Bottom of the lowest band, from local energies, in a rhombohedral lattice with space group R3̄m

A particle in the infinite continuum has H = −∇² + V, where

V = 0.5 C₁
C₁ = cos(x + z) + cos(y − z) + cos(x − y − z)

The coordinates are the phases bᵢ·r of the conventional cell's reciprocal basis, so ∇² = ∂x² + ∂x∂y + ∂y² + 0.1∂z², with energies in units of ħ²b₁²/2m. Reciprocal vectors G = (h, j, l) have integer entries with j + l − h divisible by 3, and |G|² = h² + hj + j² + 0.1l². Bound the least energy E₀, which is measured from V's mean.

Bounds are rounded outwards (lower ones down, upper ones up). Percentages come from the printed numbers.

Term by term, V ≥ v = −(0.5×3) = −1.5. To improve on E₀ ≥ −1.5, write H = (∇ + ∇S)†·(∇ + ∇S) + ε, with S real and periodic. Here ε = V + ∇²S − |∇S|² is the local energy of exp(−S). The first term is nonnegative and annihilates exp(−S), so min ε ≤ E₀ ≤ max ε (Barta).

Build S from C₁. Each symmetrized wave C below has −∇²C = tC, so its coefficient in ∇Cᵢ·∇Cⱼ is that in CᵢCⱼ times (tᵢ + tⱼ − t)/2.

wave | t | size at most
C₁ | 1.1 | 3
C₂ = cos(x − 2z) + cos(y + 2z) + cos(x − y + 2z) | 1.4 | 3
C₃ = cos(2x − y) + cos(x − 2y) + cos(x + y) | 3 | 3
C₄ = cos(2x + 2z) + cos(2y − 2z) + cos(2x − 2y − 2z) | 4.4 | 3

C₁² = 3/2 + C₂ + C₃ + (1/2) C₄, so |∇C₁|² = 33/20 + (2/5) C₂ − (2/5) C₃ − (11/20) C₄

For S = s₁C₁, ε has mean −1.65 s₁², and its terms include C₁ times 0.5 − 1.1 s₁.

The coefficient 5/11 would make ∇²S cancel V. Tuned for a term-by-term estimate, S = 0.29 C₁ gives
ε = −0.138765 + 0.181 C₁ − 0.03364 C₂ + 0.03364 C₃ + 0.046255 C₄.
The waves add up to at most 0.8837 in size, so E₀ ≥ −1.023.

Tuned for the true minimum, S = 0.32 C₁ gives
ε = −0.16896 + 0.148 C₁ − 0.04096 C₂ + 0.04096 C₃ + 0.05632 C₄.
Subdivision proves −0.544 ≤ ε ≤ 0.45 everywhere.

Since min ε is concave in S, it can be maximized numerically, and then proved by subdivision. The listed waves join S in order of their terms' sizes in the last ε above. The shortfall is measured from the upper end of −0.32258 ≤ E₀ ≤ −0.32257, which Ritz's method and a Schur complement give in 821 fully symmetric functions (the ground state is positive, so it has that symmetry).

waves in S | rounded coefficient of C₁ | E₀ ≥ | relative shortfall | time
C₁ | 0.32 | −0.544 | 69% | 75 ms
+ C₂, C₄ | 0.37 | −0.442 | 37% | 0.3 s
+ C₃ | 0.38 | −0.411 | 27% | 0.6 s
+ 4 more from the previous row's ε | 0.39 | −0.368 | 14% | 0.7 s
+ 8 more from the previous row's ε | 0.42 | −0.335 | 3.9% | 0.9 s
+ 16 more from the previous row's ε | 0.43 | −0.3252 | 0.82% | 1.7 s

Second-order perturbation theory gives −0.5²×(3/2)/1.1 ≈ −0.3409, which is provably too low, by about 5.7% of |E₀|.

Scale V by λ, and compare the first row's bound and relative shortfall with those of the Schur complement on the 3 functions of least t, which lowers λV among the rest to a floor proved afresh for each λ. Barta's bounds use the unrounded coefficients.

λ | E₀ at most | floor of λV | rounded coefficient in S | Barta | Schur
0.25 | −0.021229 | −0.375 | 0.11 | −0.0497 (134%) | −0.021320 (0.43%)
1 | −0.32257 | −1.5 | 0.32 | −0.544 (69%) | −0.547 (70%)
4 | −3.20 | −6 | 0.74 | −3.70 (16%) | −6.01 (88%)
16 | −18.19 | −24 | 1.6 | −19.00 (4.5%) | −28.7 (58%)

Barta's bound is the higher only at λ = 1, 4 and 16.